Weighted clusters for the SU(3) Heisenberg model on the trellis lattice, J = (1, 1, 1)

SU(3) spins, each with three colours, sit on the infinite trellis lattice (3³.4²). Its 2D cell has two sites (A1, A2), and A1(1,0) is A1 shifted by (1,0) cells. Each cell's five bonds form three symmetry classes:
class 1, J₁ = 1: A1–A1(1,0), A2–A2(1,0) (making chains)
class 2, J₂ = 1: A1–A2, A1–A2(1,0) (making chains)
class 3, J₃ = 1: A1–A2(0,1) (making dimers)
H = Σ J Pᵢⱼ counts each bond once. Pᵢⱼ swaps two sites' colours. Bound the ground-state energy per site, e.

Bounds are rounded outwards (lower ones down, upper ones up), and a tiny safety margin can shift even round values. Unless stated otherwise, gaps and percentages come from the printed numbers.

Let p₁, p₂, p₃ be the means of ⟨P⟩ over each class. Then e = p₁ + p₂ + 0.5 p₃. The contents of Young diagrams with at most three rows show 2p₁ + 2p₂ + p₃ ≥ −2 on a five-arm star (A1, A2, A1(1,0), A1(−1,0), A2(1,0), A2(0,1)). Multiplying by 0.5 gives e ≥ −1.0000.

Any state bounds e from above. These repeat a unit along the given cell vectors, perhaps with commuting or disjoint gates on top, so that interval arithmetic can evaluate them on the infinite lattice.
optimized unit | repeated by | e ≤
six unentangled spins | (3,0) (1,−1) | 10⁻⁶
two 9-site clusters | (4,−1) (1,2) | −0.5770
one 10-site cluster joined by two 3-site and two 2-site gates | (3,−1) (2,1) | −0.5835

For Anderson's cluster bound, spread one cell's total couplings, 2 for p₁, 2 for p₂ and 1 for p₃, over the matching terms in a cluster, to make an operator W. Averaged over its symmetry copies, ⟨W⟩ = 2e in the ground state, so e ≥ λ/2 for its lowest eigenvalue λ. The weights can be tuned, and other terms added with weights that cancel over equivalent places, since neither changes that average. These are five of 38 clusters tried with tuned weights, each the best trade-off of bound and simplicity in its size range, except III, picked as a weaker contrast:
I, A1 with its five neighbours: A1, A2(0,1), A2, A2(1,0), A1(1,0), A1(−1,0)
II, a class-2 bond with its six neighbours: A1, A2, A1(−1,0), A2(1,0), A1(1,0), A2(−1,0), A1(0,−1), A2(0,1)
III, a square with two of its ten neighbours and two further sites: A1, A1(1,0), A2(1,1), A2(0,1), A1(0,1), A2(1,0), A1(1,−1), A2(0,2)
IV, A1 with four of its five neighbours and four further sites: A1, A2, A2(1,0), A1(1,0), A1(−1,0), A2(−1,0), A2(2,0), A1(0,−1), A1(1,−1)
V, A1 with four of its five neighbours and six further sites: A1, A2, A2(1,0), A1(1,0), A1(−1,0), A2(−1,0), A2(2,0), A1(2,0), A1(−2,0), A1(0,−1), A1(1,−1)

The table has certified lower bounds on e, with the number of free weights in brackets. The gap is from a row's best bound to the best trial state's energy, relative to 1.4168, that state's depth below the infinite-temperature energy 5/6.
cluster | sites | bonds by class | equal weights | tuned weights | added pair terms | added three-site terms | gap | seconds
I | 6 | 3+4+1 | −1.2360 | −1.0001 (2) | none free | −1.0001 (4) | 29% | 0.2
II | 8 | 4+5+2 | −1.1872 | −0.9870 (3) | −0.9842 (6) | −0.9802 (14) | 28% | 1
III | 8 | 2+4+4 | −1.8903 | −1.8780 (1) | −1.8741 (2) | −1.8724 (4) | 91% | 0.5
IV | 9 | 6+6+2 | −1.0992 | −0.9602 (5) | −0.9274 (9) | −0.9032 (25) | 23% | 2
V | 11 | 8+8+2 | −1.1935 | −0.9311 (7) | −0.9034 (16) | not run | 23% | 11
On IV, tuned weights close 27% of the gap from −1.0992, added pair terms 6.4% and added three-site terms 4.7%. The 6 sites of I beat the 8 of III by 0.8723.

Number the sites of V from 1 to 11. Each row's terms share its weight evenly.
for | terms | equal weight | mean in a ground state of that W | tuned weight
p₁ | 1–4, 1–5 | 0.5 | −0.076 | 0.35
p₁ | 2–3 | 0.25 | −0.129 | 0.84
p₁ | 2–6, 3–7 | 0.5 | −0.005 | 0.57
p₁ | 4–8, 5–9 | 0.5 | −0.917 | 0.19
p₁ | 10–11 | 0.25 | −0.165 | 0.05
p₂ | 1–2, 1–3 | 0.5 | −0.608 | 0.84
p₂ | 2–5, 3–4 | 0.5 | 0.189 | 0.98
p₂ | 4–7, 5–6 | 0.5 | −0.875 | 0.15
p₂ | 6–9, 7–8 | 0.5 | −0.905 | 0.03
p₃ | 2–10, 3–11 | 1 | −0.715 | 1
Equal weights let p₂ be −0.905 on 6–9 but 0.189 on the equivalent 2–5. Tuning gives these two terms the weights 0.015 and 0.49, and both means become −0.441 in a mixture of the tuned W's lowest states. For the Young diagrams [4,4,3], [5,3,3], [6,3,2], [5,4,2], [7,2,2], W's lowest levels are −1.8622, −1.8583, −1.8261, −1.8238, −1.8121, and no other sector goes below the least of them. With these rounded weights, interval Cholesky factorization proves W ≥ −1.8622, so e ≥ −0.9311.

That optimum still tells apart operators that the lattice makes equivalent. Added terms equalize the sets (a), (b) and (c) in turn, each the best of up to four tried, using four of the nine further free weights.
set | added terms | mean just before its turn | weight
(a) | P on 1–8, 1–9 | −0.003 | −0.102
(a) | P on 2–7, 3–6 | 0.239 | 0.222
(a) | P on 4–5 | 0.066 | −0.12
(b) | P on 2–11, 3–10 | 0.585 | 0.075
(b) | P on 6–10, 7–11 | 0.271 | −0.075
(c) | P on 2–8, 3–9 | 0.213 | 0.125
(c) | P on 4–6, 5–7 | 0.006 | −0.125
The ten earlier weights are now 0.252, 0.796, 0.843, 0.071, 0.038, 1.022, 0.841, 0.073, 0.064, 1. With this rounding, W ≥ −1.8120, so e ≥ −0.9060, a gain of 0.0251. With unrounded weights, the three steps bring 48%, 26% and 26% of the gain. The table's −0.9034 comes from a separate certificate, with all 16 free weights tuned to seven decimals.

The best lower bound is the table's entry for IV with added three-site terms, whose certificate isn't printed. So −0.9032 ≤ e ≤ −0.5835, which is 0.5835 to 0.9032 below the unentangled state's 0. Diagonalizing 10 sites with periods (3,−1) (2,1) gives an uncertified −0.7956.
uncertified mean | optimum of cluster IV | best trial state | difference × coefficient in e
p₁ | −0.2768 | −0.2295 | 0.0473
p₂ | −0.4756 | −0.4013 | 0.0743
p₃ | −0.3015 | 0.0945 | 0.1980
The last column adds up to 0.3196, which differs from cluster IV's gap of 0.3197 owing to rounding.

Retuning cluster IV, without added terms, at other values of J₂ gives these bounds, beside its uncertified means:
J₂ | e ≥ | p₁ | p₂ | p₃
0.25 | −0.7875 | −0.66 | 0.07 | −0.28
0.5 | −0.8073 | −0.54 | −0.19 | −0.34
0.75 | −0.8700 | −0.46 | −0.31 | −0.36
1.25 | −1.0809 | −0.26 | −0.53 | −0.31
1.5 | −1.2228 | −0.19 | −0.60 | −0.27
2 | −1.5391 | −0.12 | −0.66 | −0.19
Used as a trial state at another J₂, the original ground state has energy e + (p₂)(J₂ − 1), which can't be below that row's bound. Since e ≤ −0.5835, J₂ = 2 gives p₂ ≥ (−1.5391 + 0.5835)/1 ≥ −0.956 and J₂ = 0.25 gives p₂ ≤ (−0.7875 + 0.5835)/(−0.75) ≤ 0.272.